Twelve electrons in a three-dimensional parabolic dot

N = 12 electrons have H = Σ½(pᵢ² + rᵢ²) + ΣV(rᵢⱼ) on ℝ³, in oscillator units, with V = 10/r for each of 66 pair distances r. This is Hooke's atom with ω = 1/100 in atomic units. E is the ground-state energy.

Bounds are rounded outwards (lower ones down, upper ones up); a tiny safety margin can shift even round values. Gaps come from the printed numbers.

Filling shells gives 2 × 1.5 + 6 × 2.5 + 4 × 3.5 = 32 for V = 0, of which 30.5 is internal. Keeping fractions x of the internal kinetic energy and y of the trap leaves 30.5√(xy).

Tangent: convexity in r² gives 1/r ≥ 3/(2 × 5) − r²/(2 × 5³). Over 66 pairs that uses 12 × 10/5³ = 0.96000 of the trap, so E ≥ 1.5 + 30.5√0.04000 + 990/5, at least 205.59.

Pairs: give them 0.9 of the kinetic energy and 0.99 of the trap, as 1.8p²/12 + 0.99r²/24 + 10/r each. Its levels are certified to be at least 3.1683 if even and 3.1808 if odd, and the Young diagram [2⁶] allows the most even pairs, (66 − 24)/2 = 21. So E ≥ 1.5 + 30.5√(0.1 × 0.01) + 21 × 3.1683 + 45 × 3.1808 ≥ 212.13. Giving them everything, as Hall and Post do, yields 212.45, which is better.

Onsager: centre a countercharge 12 on the centre of mass, ρ = 0, filling a ball of radius 5. Its potential is at least 18(1 − ρ²/75)/5, and its self-energy is 86.4/5. Spreading each electron in a ball of radius 5/∛12 costs at most 0.9∛12/5. As field energy is positive, ΣV + 0.960000 × ½Σρᵢ² ≥ 10 × (25.9200 − 4.9452) up to rounding, so E ≥ 1.5 + 30.5√0.040000 + 209.7480, at least 217.34.

From above, average the C(12, 4) determinants of least quanta at internal frequency Ω. By relative quanta q, with 1/r in units of √(Ω/2π):
q | pairs | ⟨1/r⟩ | product
0 | 969/88 | 2 | 22.023
1 | 402/11 | 4/3 | 48.727
2 | 369/44 | 7/6 | 9.784
3 | 105/11 | 1 | 9.545
4 | 45/88 | 11/12 | 0.469
The sum is 90.548, so the energy is 1.5 + 15.25(Ω + 1/Ω) + 361.234√Ω, and Ω = 0.19 gives E ≤ 242.12.

Relative to the shift 242.12 − 32, the gaps are 17% for the tangent, 14% for pairs and 12% for Onsager, so 217.34 ≤ E ≤ 242.12.

For other N:
N | free | tangent point | tangent bound | radius | Onsager | Ω | upper
6 | 13 | 4.05 | 60.63 | 4.05 | 60.84 | 0.24 | 71.01
11 | 28.5 | 4.9 | 176.75 | 4.85 | 185.74 | 0.19 | 208.09
13 | 35.5 | 5.15 | 236.15 | 5.15 | 250.88 | 0.18 | 278.17
24 | 78 | 6.3 | 673.97 | 6.25 | 741.21 | 0.14 | 797.44